Anticommuting sets for a cluster–Ising model on a triangle with a tail

Each site has a spin ½ with Pauli matrices X, Y, Z, and a string is a product of these. Enclose the lowest eigenvalue E₀ of
  (a) H = −2X₁Z₂Z₃ − 2Z₁X₂Z₃ − 2Z₁Z₂X₃Z₄ − 4Z₃X₄ − 2X₁X₂ + X₁X₃ + X₂X₃ − 3X₃X₄
  (b) H = −X₁Z₂Z₃ − Z₁X₂Z₃ − 2Z₁Z₂X₃Z₄ − Z₃X₄ − 2X₁X₂ − 2X₁X₃ − 2X₂X₃ − 2X₃X₄

Bounds are rounded outwards (lower ones down, upper ones up). Percentages come from the rounded numbers as printed.

(a) Giving each term its own lowest eigenvalue, E₀ ≥ −17. These terms anticommute:
  X₁Z₂Z₃ with X₁X₂, X₁X₃, X₃X₄
  Z₁X₂Z₃ with X₁X₂, X₂X₃, X₃X₄
  Z₁Z₂X₃Z₄ with X₁X₃, X₂X₃, X₃X₄
  Z₃X₄ with X₁X₃, X₂X₃, X₃X₄
A sum Σ aP of mutually anticommuting strings squares to Σ a², so it is at least −√(Σ a²). Splitting the terms into such groups,
  −2X₁X₂ − 2Z₁X₂Z₃ ≥ −√(4 + 4) = −2√2
  X₁X₃ − 2X₁Z₂Z₃ ≥ −√(1 + 4) = −√5
  X₂X₃ − 2Z₁Z₂X₃Z₄ ≥ −√(1 + 4) = −√5
  −3X₃X₄ − 4Z₃X₄ ≥ −√(9 + 16) = −5
and E₀ ≥ −5 − 2√2 − 2√5 ≥ −12.3006.

Putting a = ⟨P⟩ gives Σ⟨P⟩² ≤ 1 on any such set. These inequalities can be added with weights, even where the sets overlap. The weighted sets
  3 × {Z₁X₂Z₃, X₁X₂}
  3 × {Z₁X₂Z₃, X₂X₃}
  6 × {X₁Z₂Z₃, X₁X₂}
  12 × {Z₃X₄, X₃X₄}
  4 × {Z₁Z₂X₃Z₄, X₁X₃}
  1 × {Z₁Z₂X₃Z₄, X₂X₃}
  1 × {Z₁Z₂X₃Z₄, X₃X₄}
add up to 6⟨X₁Z₂Z₃⟩² + 6⟨Z₁X₂Z₃⟩² + 6⟨Z₁Z₂X₃Z₄⟩² + 12⟨Z₃X₄⟩² + 9⟨X₁X₂⟩² + 4⟨X₁X₃⟩² + 4⟨X₂X₃⟩² + 13⟨X₃X₄⟩² ≤ 30. By Cauchy–Schwarz, with each squared coupling divided by its coefficient in that sum,
  ⟨H⟩² ≤ 30·(4/6 + 4/6 + 4/6 + 16/12 + 4/9 + 1/4 + 1/4 + 9/13) = 5815/39,
so E₀ ≥ −12.2108.

For an upper bound, start from the state with Z₁X₂Z₃ = X₁Z₂Z₃ = Z₃X₄ = Z₁Z₂X₃Z₄ = 1. With c = cos θ and s = sin θ, U = exp(iθG/2) has U†PU = cP + i·sPG if P anticommutes with G. Apply U in turn for
  G = Y₁Z₃, c₁ = 15/17, s₁ = −8/17
  G = Y₃, c₂ = 24/25, s₂ = −7/25
  G = X₁Y₃X₄, c₃ = 40/41, s₃ = 9/41
Only products of the fixed strings have nonzero means in the starting state, so ⟨X₁Z₂Z₃⟩ = c₁c₂c₃ = 576/697, ⟨Z₁X₂Z₃⟩ = c₁c₂ = 72/85, ⟨Z₁Z₂X₃Z₄⟩ = ⟨Z₃X₄⟩ = c₂c₃ = 192/205, ⟨X₁X₂⟩ = −s₁ = 8/17, ⟨X₁X₃⟩ = −c₂s₃ = −216/1025, ⟨X₂X₃⟩ = s₁c₂s₃ = −1728/17425, ⟨X₃X₄⟩ = −s₂c₃ = 56/205. This gives ⟨H⟩ = −2·(576/697) − 2·(72/85) − 2·(192/205) − 4·(192/205) − 2·(8/17) − 216/1025 − 1728/17425 − 3·(56/205) ≤ −11.0370.

Hence −12.2108 ≤ E₀ ≤ −11.0370, a gap of 11% of the trial energy's depth below the spectrum's mean (at 0). Numerically (uncertified) E₀ ≈ −11.3139, so the lower bound has 76% of the slack. In the numerical ground state the sets have Σ⟨P⟩² ≈ 0.88, 0.67, 0.88, 0.94, 0.90, 0.90, 0.94. Equality in the bound would need, among other things, ⟨X₃X₄⟩ ≈ 0.57, ⟨X₁X₃⟩ ≈ −0.61 and ⟨X₂X₃⟩ ≈ −0.61, where that state has 0.41, −0.35 and −0.35.

(b) Term by term, E₀ ≥ −13. Grouping the terms,
  −2X₁X₂ − Z₁X₂Z₃ ≥ −√(4 + 1) = −√5
  −2X₁X₃ − X₁Z₂Z₃ ≥ −√(4 + 1) = −√5
  −2X₂X₃ − Z₃X₄ ≥ −√(4 + 1) = −√5
  −2X₃X₄ − 2Z₁Z₂X₃Z₄ ≥ −√(4 + 4) = −2√2
and E₀ ≥ −2√2 − 3√5 ≥ −9.5367.

The weighted sets
  1 × {Z₁X₂Z₃, X₁X₂}
  3 × {Z₁X₂Z₃, X₂X₃}
  4 × {X₁Z₂Z₃, X₁X₂}
  4 × {Z₃X₄, X₃X₄}
  5 × {Z₁Z₂X₃Z₄, X₁X₃}
  2 × {Z₁Z₂X₃Z₄, X₂X₃}
  1 × {Z₁Z₂X₃Z₄, X₃X₄}
add up to 4⟨X₁Z₂Z₃⟩² + 4⟨Z₁X₂Z₃⟩² + 8⟨Z₁Z₂X₃Z₄⟩² + 4⟨Z₃X₄⟩² + 5⟨X₁X₂⟩² + 5⟨X₁X₃⟩² + 5⟨X₂X₃⟩² + 5⟨X₃X₄⟩² ≤ 20. By Cauchy–Schwarz,
  ⟨H⟩² ≤ 20·(1/4 + 1/4 + 4/8 + 1/4 + 4/5 + 4/5 + 4/5 + 4/5) = 89,
so E₀ ≥ −√89 ≥ −9.4340.

For an upper bound, start from the uniform mixture with X₁X₂ = X₁X₃ = X₃X₄ = 1. Apply U in turn for
  G = Z₁Z₂Y₄, c₁ = 24/25, s₁ = 7/25
  G = Y₁Z₃, c₂ = 40/41, s₂ = 9/41
  G = Y₂Z₃, c₃ = 40/41, s₃ = 9/41
Then ⟨X₁Z₂Z₃⟩ = c₂s₃ = 360/1681, ⟨Z₁X₂Z₃⟩ = s₂c₃ = 360/1681, ⟨Z₁Z₂X₃Z₄⟩ = s₁ = 7/25, ⟨Z₃X₄⟩ = 0, ⟨X₁X₂⟩ = c₂c₃ = 1600/1681, ⟨X₁X₃⟩ = c₁c₃ = 192/205, ⟨X₂X₃⟩ = c₁c₂ = 192/205, ⟨X₃X₄⟩ = c₁c₂c₃ = 1536/1681. This gives ⟨H⟩ = −360/1681 − 360/1681 − 2·(7/25) − 2·(1600/1681) − 2·(192/205) − 2·(192/205) − 2·(1536/1681) ≤ −8.4657.

Hence −9.4340 ≤ E₀ ≤ −8.4657, a gap of 11% of the trial energy's depth below the spectrum's mean (at 0). Numerically E₀ ≈ −8.9177, so the lower bound has 53% of the slack. In the ground state the sets have Σ⟨P⟩² ≈ 0.95, 0.80, 0.95, 0.95, 0.97, 0.97, 0.95. Equality in the bound would need, among other things, ⟨X₁Z₂Z₃⟩ ≈ 0.53, ⟨Z₁X₂Z₃⟩ ≈ 0.53 and ⟨Z₁Z₂X₃Z₄⟩ ≈ 0.53, where that state has 0.22, 0.22 and 0.47.